Two-electron density-matrix bounds for the nitromethyl radical (CH₂NO₂) with its H1–C–N–O1 dihedral at 90°, (7e, 6o)

The model geometry is planar C2v, with these bond lengths in Å: C–N 1.42; each N–O 1.22; each C–H 1.08. Angles: O1–N–C 117°, H1–C–N 117°. From there the two halves turn rigidly about C–N, until the dihedral H1–C–N–O1 is 90°. H is the Coulomb Hamiltonian of 7 electrons in the 6 natural orbitals of a ²B CASSCF/cc-pVDZ solution, with 12 inner orbitals (7 a, 5 b) kept full. This finite model is defined by its integrals in double precision, and its lower bounds say nothing about the continuum.

Orbitals (C2 labels; main atomic weights):
1 (b): π(N–O); N 2p 58%, O 2p 42%
2 (a): σ(C–N); N 2p 40%, C 2p 33%
3 (a): nonbonding; O 2p 99%
4 (b): C 2p
5 (b): π*(N–O); O 2p 56%, N 2p 40%
6 (a): σ*(C–N); C 2p 37%, N 2p 23%, C 2s 19%

The determinant Φ with occupations |222100⟩ and unpaired spins up lies at −243.0248 hartree. E is H's lowest doublet eigenvalue, in millihartree (mEh) from there, and −E will be called the correlation energy. How closely does each positivity condition bound E, and what does it forbid?

Energy bounds are rounded outwards (lower ones down, upper ones up). The gaps and percentages that follow come from the printed numbers, and are rounded down where marked ≥.

⟨H⟩ is linear in the one- and two-electron density matrices (the moments), so its minimum under conditions that every state obeys is a lower bound, here certified in interval arithmetic. The minimizing moments are called the optimum. With annihilators a, occupations n = a†a and their total N, ⟨B†B⟩ ≥ 0 for any linear combination B of monomials aa (D), a†a† (Q) or a†a (G). For aaa (T1) or a†aa (T2), the three-electron terms cancel in ⟨B†B + BB†⟩ ≥ 0. With S_z = S = 1/2, the sum rules are ⟨X(N↑ − 4)⟩ = ⟨X(N↓ − 3)⟩ = ⟨XS₊⟩ = 0 for X = 1 or a†a. They fix 6 ↑↑, 12 ↑↓ and 3 ↓↓ electron pairs, and 1, 6 and 3 hole pairs. The 498 distinct moments fill blocks of these sizes.
operators | A | B
D, Q, ΔS_z = 0 | 18 | 18
D, Q, ΔS_z = ±1 | 6 | 9
G, ΔS_z = 0 | 36 | 36
G, ΔS_z = ±1 | 18 | 18
T1, ΔS_z = ±1/2 | 45 | 45
T1, ΔS_z = ±3/2 | 10 | 10
T2, ΔS_z = ±1/2 | 153 | 153
T2, ΔS_z = ±3/2 | 45 | 45

H couples Φ by V = 180 mEh to a function with occupations |220120⟩ that lies Δ = 627 above it, so those two alone reach about Δ/2 − √(V² + Δ²/4) = −48. Full CI (105 ²B functions) gives a state Ψ with the leading weights |222100⟩ 0.925, |220120⟩ 0.057, |202102⟩ 0.0069, |022120⟩ 0.0064, |112111⟩ 0.0023, |212101⟩ 0.0012 and occupations 1.985, 1.981, 1.883, 1.000, 0.132, 0.019. Ψ proves E ≤ −78.3150 and is numerically exact, so a lower bound's gap to that is its own slack. Among cheaper upper bounds, CISD (44 functions) gives −76.1, CISDT (86 functions) gives −76.87 and CISDTQ (104 functions) gives −78.3150, with excitations counted by orbital occupations.

In the ladder, Pauli caps each spin orbital at one electron. An eigenvalue is the least value of a condition's mean square over B with coefficients of norm 1, and the last column has those below −10⁻⁵ of the next two conditions, at each optimum.
conditions | E ≥ | gap | gap over −E | seconds | eigenvalues
D | −2532 | 2453.685 | 3133% | 0.06 | Q −2.4, G −8.7
D+Pauli | −1824 | 1745.685 | 2229% | 0.06 | Q −1.0, G −4.3
DQ | −153.1 | 74.785 | 95% | 0.07 | G −0.37, T1 −0.14
DG | −103.0 | 24.685 | 32% | 0.1 | Q −0.077, T1 −0.074
DQG | −81.23 | 2.915 | 3.7% | 0.2 | T1 −0.0031, T2 −0.0054
DQG+T1 | −79.179 | 0.864 | 1.1% | 0.3 | T2 −0.0012
DQG+T2 | −78.3528 | 0.0378 | 0.048% | 1.8 | –
DQG+T1+T2 | −78.3527 | 0.0377 | 0.048% | 1.8 | –

D alone lets orbital 2 [σ(C–N)] hold 3.41 electrons, and Pauli closes 29% of the D gap.

The D+Pauli optimum violates Q, for example on orbital 2 [σ(C–N)]. For B = a†₂↑a†₂↓, B†B = (1−n₂↑)(1−n₂↓) = 1 − n₂↑ − n₂↓ + n₂↑n₂↓ has the mean 0.008 in Ψ, but −0.999 in that optimum. In all, Q closes 96% of the D+Pauli gap. Imposing this inequality alone gives E ≥ −1532, or 17% of the gain from Q.

The DQ optimum violates G, for example on orbitals 3 [nonbonding], 4 [C 2p], 5 [π*(N–O)] and 6 [σ*(C–N)]. Take B₁ = a†₃↑a₄↓ and B₂ = a†₅↑a₆↓.
rounded mean of | Ψ | DQ
B₁†B₁ = (1−n₃↑)n₄↓ = n₄↓ − n₃↑n₄↓ | 0.000 | 0.025
B₂†B₂ = (1−n₅↑)n₆↓ = n₆↓ − n₅↑n₆↓ | 0.007 | −0.022
B₁†B₂ = a†₄↓a₃↑a†₅↑a₆↓ = a†₄↓a†₅↑a₆↓a₃↑ | 0.000 | 0.072
The last column's −0.022 for B₂ is already impossible, and the cross term makes it worse. For B = B₁ − B₂, ⟨B†B⟩ = 0.025 − 0.022 − 2×0.072 = −0.141, against 0.007 in Ψ. In all, G closes 96% of the DQ gap. Imposing this 2×2 block alone gives E ≥ −152.0, or 1.5% of the gain from G. All of G on these 4 orbitals gives E ≥ −150.3, or 3.9% of that gain.

The DG optimum violates Q, for example on orbitals 3 [nonbonding] and 5 [π*(N–O)]. Take B₁ = a†₅↑a†₅↓ and B₂ = a†₃↑a†₃↓.
rounded mean of | Ψ | DG
B₁†B₁ = (1−n₅↑)(1−n₅↓) = 1 − n₅↑ − n₅↓ + n₅↑n₅↓ | 0.933 | 0.882
B₂†B₂ = (1−n₃↑)(1−n₃↓) = 1 − n₃↑ − n₃↓ + n₃↑n₃↓ | 0.058 | 0.039
B₁†B₂ = a₅↓a₅↑a†₃↑a†₃↓ = a†₃↑a†₃↓a₅↓a₅↑ | −0.232 | −0.244
In the last column the cross term's size exceeds the Cauchy–Schwarz limit √(0.882×0.039) = 0.185. For B = B₁ + 3B₂, ⟨B†B⟩ = 0.882 + 9×0.039 − 6×0.244 = −0.231, against 0.063 in Ψ. In all, Q closes 88% of the DG gap. Imposing this 2×2 block alone gives E ≥ −99.2, or 17% of the gain from Q. All of Q on these 2 orbitals gives E ≥ −99.2, or 17% of that gain.

The DQG optimum violates T1, for example on orbitals 3 [nonbonding] and 4 [C 2p]. For B = a₄↓a₄↑a₃↓ (braces are anticommutators), {B†, B} = n₃↓n₄↑n₄↓ + (1−n₃↓)(1−n₄↑)(1−n₄↓) = 1 − n₃↓ − n₄↑ − n₄↓ + n₃↓n₄↑ + n₃↓n₄↓ + n₄↑n₄↓ has the mean 0.0001 in Ψ, but −0.0018 in that optimum. In all, T1 closes 70% of the DQG gap. Imposing this inequality alone gives E ≥ −81.12, or 5.4% of the gain from T1. All of T1 on these 2 orbitals gives E ≥ −81.12, or 5.4% of that gain.

The DQG optimum violates T2, for example on orbitals 3 [nonbonding], 4 [C 2p] and 5 [π*(N–O)]. Take B₁ = a†₃↑a₅↓a₄↓ and B₂ = a†₅↑a₄↓a₃↓.
rounded mean of | Ψ | DQG
{B₁†, B₁} = (1−n₃↑)n₄↓n₅↓ + n₃↑(1−n₄↓)(1−n₅↓) = n₃↑ − n₃↑n₄↓ − n₃↑n₅↓ + n₄↓n₅↓ | 0.9330 | 0.9344
{B₂†, B₂} = n₃↓n₄↓(1−n₅↑) + (1−n₃↓)(1−n₄↓)n₅↑ | 0.0590 | 0.0558
{B₁†, B₂} = [n₄↓ + (1−n₄↓)]a†₅↑a†₅↓a₃↓a₃↑ = a†₅↑a†₅↓a₃↓a₃↑ | −0.2324 | −0.2324
In the last column the cross term's size exceeds the Cauchy–Schwarz limit √(0.9344×0.0558) = 0.2283. For B = B₁ + 4B₂, ⟨B†B + BB†⟩ = 0.9344 + 16×0.0558 − 8×0.2324 = −0.0320, against 0.0178 in Ψ. In all, T2 closes 99% of the DQG gap. Imposing this 2×2 block alone gives E ≥ −81.15, or 2.8% of the gain from T2. All of T2 on these 3 orbitals gives E ≥ −81.14, or 3.1% of that gain.

The DQG+T1 optimum violates T2, for example on orbitals 1 [π(N–O)], 2 [σ(C–N)], 5 [π*(N–O)] and 6 [σ*(C–N)]. Take B₁ = a†₁↑a₅↓a₂↓ and B₂ = a†₁↑a₆↓a₁↓.
rounded mean of | Ψ | DQG+T1
{B₁†, B₁} = (1−n₁↑)n₂↓n₅↓ + n₁↑(1−n₂↓)(1−n₅↓) = n₁↑ − n₁↑n₂↓ − n₁↑n₅↓ + n₂↓n₅↓ | 0.0145 | 0.0140
{B₂†, B₂} = (1−n₁↑)n₁↓n₆↓ + n₁↑(1−n₁↓)(1−n₆↓) | 0.0015 | 0.0014
{B₁†, B₂} = [(1−n₁↑) + n₁↑]a†₂↓a†₅↓a₆↓a₁↓ = a†₂↓a†₅↓a₆↓a₁↓ | 0.0045 | 0.0050
In the last column the cross term's size exceeds the Cauchy–Schwarz limit √(0.0140×0.0014) = 0.0044. For B = B₁ − 3B₂, ⟨B†B + BB†⟩ = 0.0140 + 9×0.0014 − 6×0.0050 = −0.0034, against 0.0010 in Ψ. In all, T2 closes 96% of the DQG+T1 gap. Imposing this 2×2 block alone gives E ≥ −79.163, or 1.9% of the gain from T2. All of T2 on these 4 orbitals gives E ≥ −78.820, or 43% of that gain.

The optima's moments, here and above, are uncertified. In this selection, n with no arrow counts both spins.
rounded mean of | Ψ | DQG+T1+T2 | DQG+T1 | DQG | DQ
n₁ | 1.985 | 1.985 | 1.984 | 1.982 | 1.937
n₂ | 1.981 | 1.981 | 1.980 | 1.979 | 1.898
n₃ | 1.883 | 1.883 | 1.882 | 1.881 | 1.684
n₄ | 1.000 | 1.000 | 1.000 | 1.002 | 1.039
n₅ | 0.132 | 0.132 | 0.134 | 0.135 | 0.340
n₆ | 0.019 | 0.019 | 0.020 | 0.021 | 0.102
a†₅↑a†₅↓a₃↓a₃↑ | −0.232 | −0.232 | −0.233 | −0.232 | −0.172
a†₆↑a†₆↓a₂↓a₂↑ | −0.085 | −0.086 | −0.086 | −0.088 | −0.196
a†₅↑a†₅↓a₁↓a₁↑ | −0.078 | −0.078 | −0.080 | −0.083 | −0.130

So −78.3527 ≤ E ≤ −78.3150. CISD provably holds at least 76.1/81.23 ≥ 93.6% of the correlation energy by DQG, and 76.1/78.3527 ≥ 97.1% by DQG+T1+T2.